Positive operators on two qubits: is AB + BA ≥ 0?

X, Y, Z are Pauli matrices, and a string is a product of them. Show that A and B are nonnegative, and decide whether AB + BA ≥ 0, as it would be for numbers.
  (a) A = 6 + X₂ + 4X₁X₂ + Z₁X₂; B = 4 − X₂ − 2Z₂ − Z₁Z₂
  (b) A = 4 + X₂ − 2X₁X₂ − Z₁X₂; B = 7 + X₂ − 3Z₂ + 3Z₁Z₂
  (c) A = 8 − 3X₂ − 3X₁X₂ + 4Z₁X₂; B = 4 + X₂ + Z₂ + Z₁Z₂
  (d) A = 3 − X₂ + X₁X₂ − Z₁X₂; B = 6 − 2X₂ + Z₂ + 4Z₁Z₂

Bounds are rounded outwards (lower ones down, upper ones up).

(a) A sum Σ aP of mutually anticommuting strings squares to Σ a², so it is at least −√(Σ a²). Splitting the terms into such groups,
  4X₁X₂ + Z₁X₂ ≥ −√(16 + 1) = −√17
  X₂ ≥ −1
and A ≥ 5 − √17 ≥ 0.87. Likewise
  −X₂ − 2Z₂ ≥ −√(1 + 4) = −√5
  −Z₁Z₂ ≥ −1
and B ≥ 3 − √5 ≥ 0.76. If A and B commuted, that would settle it. But AB − BA = 6iY₂ + 6iZ₁Y₂ + 16iX₁Y₂.

Anticommuting pairs drop out of the symmetric product: AB + BA = 46 − 4X₂ − 8X₁ + 8Y₁Y₂ + 32X₁X₂ − 2Z₁ + 8Z₁X₂ − 24Z₂ − 12Z₁Z₂. The question is whether M = AB + BA = 46 + 2H is nonnegative, where H = −2X₂ − 4X₁ + 4Y₁Y₂ + 16X₁X₂ − Z₁ + 4Z₁X₂ − 12Z₂ − 6Z₁Z₂.

Take the state (unnormalized, with Z = 1 on ↑):
  6|↑↑⟩ − |↑↓⟩ + 2|↓↑⟩ − 2|↓↓⟩ on sites 1 and 2, with ⟨X₁⟩ = 28/45, ⟨Z₁⟩ = 29/45, ⟨X₂⟩ = −4/9, ⟨Z₂⟩ = ⟨Z₁Z₂⟩ = 7/9, ⟨X₁X₂⟩ = −28/45, ⟨Y₁Y₂⟩ = 4/9, ⟨Z₁X₂⟩ = −4/45
This gives ⟨H⟩ = −2·(−4/9) − 4·(28/45) + 4·(4/9) + 16·(−28/45) − 29/45 + 4·(−4/45) − 12·(7/9) − 6·(7/9) = −223/9 ≤ −24.7777. Then ⟨M⟩ = 46 + 2·(−223/9) = −32/9 ≤ −3.5555, so the inequality is false. M's least eigenvalue (uncertified) is about −3.906.

(b) Grouping the terms,
  −2X₁X₂ − Z₁X₂ ≥ −√(4 + 1) = −√5
  X₂ ≥ −1
and A ≥ 3 − √5 ≥ 0.76. Likewise
  X₂ − 3Z₂ ≥ −√(1 + 9) = −√10
  3Z₁Z₂ ≥ −3
and B ≥ 4 − √10 ≥ 0.83. But AB − BA = 12iY₂ − 12iZ₁Y₂ − 12iX₁Y₂.

Now AB + BA = 58 + 22X₂ − 4X₁ + 12Y₁Y₂ − 28X₁X₂ − 2Z₁ − 14Z₁X₂ − 24Z₂ + 24Z₁Z₂. The question is whether M = AB + BA = 58 + 2H is nonnegative, where H = 11X₂ − 2X₁ + 6Y₁Y₂ − 14X₁X₂ − Z₁ − 7Z₁X₂ − 12Z₂ + 12Z₁Z₂.

Take the state:
  |↑↑⟩ − |↑↓⟩ − 5|↓↑⟩ + 2|↓↓⟩ on sites 1 and 2, with ⟨X₁⟩ = −14/31, ⟨Z₁⟩ = −27/31, ⟨X₂⟩ = −22/31, ⟨Z₂⟩ = 21/31, ⟨X₁X₂⟩ = 14/31, ⟨Y₁Y₂⟩ = 6/31, ⟨Z₁X₂⟩ = 18/31, ⟨Z₁Z₂⟩ = −21/31
This gives ⟨H⟩ = 11·(−22/31) − 2·(−14/31) + 6·(6/31) − 14·(14/31) + 27/31 − 7·(18/31) − 12·(21/31) + 12·(−21/31) = −977/31 ≤ −31.5161. Then ⟨M⟩ = 58 + 2·(−977/31) = −156/31 ≤ −5.0322, so the inequality is false. M's least eigenvalue is about −5.274.

(c) Grouping the terms,
  −3X₁X₂ + 4Z₁X₂ ≥ −√(9 + 16) = −5
  −3X₂ ≥ −3
and A ≥ 0. Likewise
  X₂ + Z₂ ≥ −√(1 + 1) = −√2
  Z₁Z₂ ≥ −1
and B ≥ 3 − √2 ≥ 1.58. But AB − BA = −2iY₂ − 2iZ₁Y₂ + 6iX₁Y₂.

Now AB + BA = 58 − 8X₂ − 6X₁ + 6Y₁Y₂ − 24X₁X₂ + 8Z₁ + 32Z₁X₂ + 16Z₂ + 16Z₁Z₂. The question is whether M = AB + BA = 58 + 2H is nonnegative, where H = −4X₂ − 3X₁ + 3Y₁Y₂ − 12X₁X₂ + 4Z₁ + 16Z₁X₂ + 8Z₂ + 8Z₁Z₂.

Take the state:
  |↑↑⟩ + 2|↑↓⟩ + 4|↓↑⟩ + 4|↓↓⟩ on sites 1 and 2, with ⟨X₁⟩ = ⟨X₁X₂⟩ = 24/37, ⟨Z₁⟩ = −27/37, ⟨X₂⟩ = 36/37, ⟨Z₂⟩ = ⟨Z₁Z₂⟩ = −3/37, ⟨Y₁Y₂⟩ = 8/37, ⟨Z₁X₂⟩ = −28/37
This gives ⟨H⟩ = −4·(36/37) − 3·(24/37) + 3·(8/37) − 12·(24/37) + 4·(−27/37) + 16·(−28/37) + 8·(−3/37) + 8·(−3/37) = −1084/37 ≤ −29.2972. Then ⟨M⟩ = 58 + 2·(−1084/37) = −22/37 ≤ −0.5945, so the inequality is false. M's least eigenvalue is about −0.609.

(d) Grouping the terms,
  X₁X₂ − Z₁X₂ ≥ −√(1 + 1) = −√2
  −X₂ ≥ −1
and A ≥ 2 − √2 ≥ 0.58. Likewise
  −2X₂ + 4Z₁Z₂ ≥ −√(4 + 16) = −2√5
  Z₂ ≥ −1
and B ≥ 5 − 2√5 ≥ 0.52. But AB − BA = 10iY₂ + 10iZ₁Y₂ − 2iX₁Y₂.

Now AB + BA = 40 − 24X₂ − 4X₁ − 8Y₁Y₂ + 12X₁X₂ + 4Z₁ − 12Z₁X₂ + 6Z₂ + 24Z₁Z₂. The question is whether M = AB + BA = 40 + 2H is nonnegative, where H = −12X₂ − 2X₁ − 4Y₁Y₂ + 6X₁X₂ + 2Z₁ − 6Z₁X₂ + 3Z₂ + 12Z₁Z₂.

Take the state:
  3|↑↑⟩ + 6|↑↓⟩ − |↓↑⟩ − |↓↓⟩ on sites 1 and 2, with ⟨X₁⟩ = ⟨X₁X₂⟩ = −18/47, ⟨Z₁⟩ = 43/47, ⟨X₂⟩ = 38/47, ⟨Z₂⟩ = ⟨Z₁Z₂⟩ = −27/47, ⟨Y₁Y₂⟩ = −6/47, ⟨Z₁X₂⟩ = 34/47
This gives ⟨H⟩ = −12·(38/47) − 2·(−18/47) − 4·(−6/47) + 6·(−18/47) + 2·(43/47) − 6·(34/47) + 3·(−27/47) + 12·(−27/47) = −1027/47 ≤ −21.8510. Then ⟨M⟩ = 40 + 2·(−1027/47) = −174/47 ≤ −3.7021, so the inequality is false. M's least eigenvalue is about −3.744.